Entropy of a four-state model with exclusions up to second neighbours on the square lattice

Each site of the infinite square lattice is in one of the states a, b, c, d. Nearest neighbours may not form the pairs ad, bc, bd, cc or dd, and diagonal neighbours may not form the pairs aa, cc or dd, in either order. All allowed configurations have weight 1. Bound κ = lim Z^(1/N), where Z sums these weights on a rectangle of N sites with free boundaries. The entropy per site is ln κ.

Bounds are rounded outwards (lower ones down, upper ones up), and the gaps between them come from the printed numbers.

Let λₙ and μₙ be the growth factors of Z per row on an open strip and on a cylinder, with rows of n sites. Building Z column by column instead uses a matrix S that is symmetric, because the weights are mirror symmetric. Rayleigh's principle for S, with half of a strip as trial vector, gives κ^(n−m) ≥ λₙ/λₘ for odd m < n, and tr Sⁿ gives κⁿ ≤ μₙ for even n (Calkin–Wilf).

Each growth factor is the top eigenvalue of a transfer matrix T. Rows equivalent under spatial symmetry form one class, as do those joined by a slash, which continue alike. Entry (i, j) sums the weights of all rows of class j that can follow one of class i. Rows that are forbidden, or that nothing can follow, are left out.

Strip of 1, on a, b, c, d: T = [1 1 1 0; 1 1 0 0; 1 0 0 1; 0 0 1 0] has the characteristic factor x² − x − 3, so λ₁ = (1 + √13)/2 ≈ 2.3028.
Strip of 2, on aa, ab, bb: T = [0 0 1; 0 1 1; 1 2 1] has the characteristic factor x² − 3x + 1, so λ₂ = (3 + √5)/2 ≈ 2.6180. Closing it changes nothing, so μ₂ = λ₂.
Strip of 3, on aaa/aab, aba/abb, bab, bbb: T = [0 0 0 1; 0 3 0 1; 0 0 1 1; 3 3 1 1] has the characteristic factor x² − 5x + 3, so λ₃ = (5 + √13)/2 ≈ 4.3028.
Cylinder of 3, on aaa/aab, abb, bbb: T = [0 0 1; 0 1 1; 4 3 1] has the characteristic factor x² − 4x + 2, so μ₃ = 2 + √2 ≈ 3.4142.
Strip of 4, on aaaa/aaab/baab, aaba/aabb, abab/babb, abba, abbb, bbbb: T = [0 0 0 0 0 1; 0 0 0 0 1 1; 0 0 2 0 1 1; 0 0 0 1 2 1; 0 2 2 1 2 1; 4 4 4 1 2 1] has the characteristic factor x³ − 8x² + 12x − 4, so λ₄ ≈ 6.1563.
Cylinder of 4, on aaaa/aaab/aabb, abab/abbb, bbbb: T = [0 0 1; 0 3 1; 9 6 1] has the characteristic factor x² − 7x + 9, so μ₄ = (7 + √13)/2 ≈ 5.3028.

Each eigenvalue lies between a Rayleigh quotient and the largest ratio (Tv)ᵢ/vᵢ of a positive vector (Collatz–Wielandt), and what follows uses those enclosures unrounded, or the exact values. The table takes the best m, and gives the least gap so far in ln κ over the entropy, Δ ≈ 0.408 per site. The time at n = 5 includes finding μ₅.
n | m | κ ≥ | κ ≤ | gap/Δ | time
2 | 1 | 1.1369 | 1.6181 | 87% | <0.01 s
3 | 1 | 1.3669 | – | 41% | <0.01 s
4 | 3 | 1.4307 | 1.5175 | 14% | <0.01 s
5 | 3 | 1.4889 | – | 4.7% | 0.02 s
6 | 3 | 1.4849 | 1.5058 | 2.8% | 0.05 s
7 | 5 | 1.4978 | – | 1.3% | 0.04 s
8 | 5 | 1.49646 | 1.50367 | 0.96% | 1 s
9 | 7 | 1.5011 | – | 0.42% | 1 s

Parity matters here: λ₃/λ₂ = 1.644 exceeds κ. The trial vector may also weight the states a, b, c, d along each side of the strip: (1, 2, 0, 0) lifts √(λ₃/λ₁) from 1.3669 to 1.4977, and (1, 2, 1, 1) lifts √(λ₅/λ₃) from 1.48893 to 1.50289.

Altogether 1.50289 ≤ κ ≤ 1.50367, so 0.40738 ≤ ln κ ≤ 0.40791. With activities exp(∓0.1) for state a, μ₈ gives κ ≤ 1.47042 and κ ≤ 1.53900. By convexity, with κ ≥ 1.50289, its share ρ of the sites obeys 0.218 ≤ ρ ≤ 0.238.